Energy bounds for the spin-1 transverse-field Ising chain with correlated random bonds

An infinite chain has spins Sₙ of length 1 (ħ = 1). A bond of type A adds −0.25 SˣₙSˣₙ₊₁ to H, and one of type B adds −SˣₙSˣₙ₊₁. Each site adds −Sᶻₙ. The letters form a Markov chain: A follows A with probability 1/4, and follows B with probability 1. Bound the ground-state energy per site, e.

Bounds are rounded outwards (lower ones down, upper ones up). Gaps come from the printed bounds.

A and B have frequencies 4/7 and 3/7. Share each term equally among the windows of three spins that hold it. H is the sum of the windows' operators, so e is at least the mean of their lowest levels.

bonds | frequency | operator | lowest level
AA | 1/7 | −0.125 Sˣ₁Sˣ₂ − 0.125 Sˣ₂Sˣ₃ − (1/3) Sᶻ₁ − (1/3) Sᶻ₂ − (1/3) Sᶻ₃ | −1.0122
AB | 3/7 | −0.125 Sˣ₁Sˣ₂ − 0.5 Sˣ₂Sˣ₃ − (1/3) Sᶻ₁ − (1/3) Sᶻ₂ − (1/3) Sᶻ₃ | −1.1207
BA | 3/7 | −0.5 Sˣ₁Sˣ₂ − 0.125 Sˣ₂Sˣ₃ − (1/3) Sᶻ₁ − (1/3) Sᶻ₂ − (1/3) Sᶻ₃ | −1.1207

So e ≥ −1.1052.

On four spins equal shares give −1.0931. Shares may depend on the word, if they still add up along the chain. These optimized and rounded ones do better:

bonds | frequency | operator | lowest level
AAA | 1/28 | −0.06 Sˣ₁Sˣ₂ − 0.14 Sˣ₂Sˣ₃ − 0.05 Sˣ₃Sˣ₄ − 0.5 Sᶻ₂ − 0.5 Sᶻ₃ | −1.0131
AAB | 3/28 | −0.06 Sˣ₁Sˣ₂ − 0.1 Sˣ₂Sˣ₃ − 0.1 Sˣ₃Sˣ₄ − 0.48 Sᶻ₂ − 0.16 Sᶻ₃ − 0.08 Sᶻ₄ | −0.7403
ABA | 3/7 | −0.1 Sˣ₁Sˣ₂ − 0.8 Sˣ₂Sˣ₃ − 0.09 Sˣ₃Sˣ₄ − 0.02 Sᶻ₁ − 0.76 Sᶻ₂ − 0.76 Sᶻ₃ − 0.02 Sᶻ₄ | −1.6922
BAA | 3/28 | −0.1 Sˣ₁Sˣ₂ − 0.1 Sˣ₂Sˣ₃ − 0.05 Sˣ₃Sˣ₄ − 0.08 Sᶻ₁ − 0.16 Sᶻ₂ − 0.48 Sᶻ₃ | −0.7390
BAB | 9/28 | −0.1 Sˣ₁Sˣ₂ − 0.06 Sˣ₂Sˣ₃ − 0.1 Sˣ₃Sˣ₄ − 0.08 Sᶻ₁ − 0.14 Sᶻ₂ − 0.14 Sᶻ₃ − 0.08 Sᶻ₄ | −0.4706

So e ≥ −1.0712.

From above, cut the chain into blocks in symmetrized ground states, so that cut bonds average to zero. For example, open blocks have ground energies −2.008 for A, −2.136 for B, −4.024 for AAA, −4.155 for AAB, −4.158 for ABA and −4.288 for BAB. Cuts chosen from left to right, each after seeing the bonds of the longest allowed block and the next bond, give e ≤ −1.058 for blocks of up to 2 spins, −1.0623 for 4, −1.0636 for 6 and −1.0643 for 8.

In the optimized lower bounds below, each window may pass to the next any operator on their common spins, which can beat the shares printed above. A gap is the distance to −1.0643, as a fraction of |e| ≈ 1.0643.

spins | words | equal shares | gap | optimized | gap | time
3 | 3 | −1.1052 | 3.8% | −1.0732 | 0.84% | 0.1 s
4 | 5 | −1.0931 | 2.7% | −1.0693 | 0.47% | 0.5 s

Hence −1.0693 ≤ e ≤ −1.0643. The lower bound comes from the optimized windows of four spins in this table, by a separate certificate that is not printed. As an uncertified estimate, a matrix-product state on a typical sample of 1500 bonds has −1.067 per site.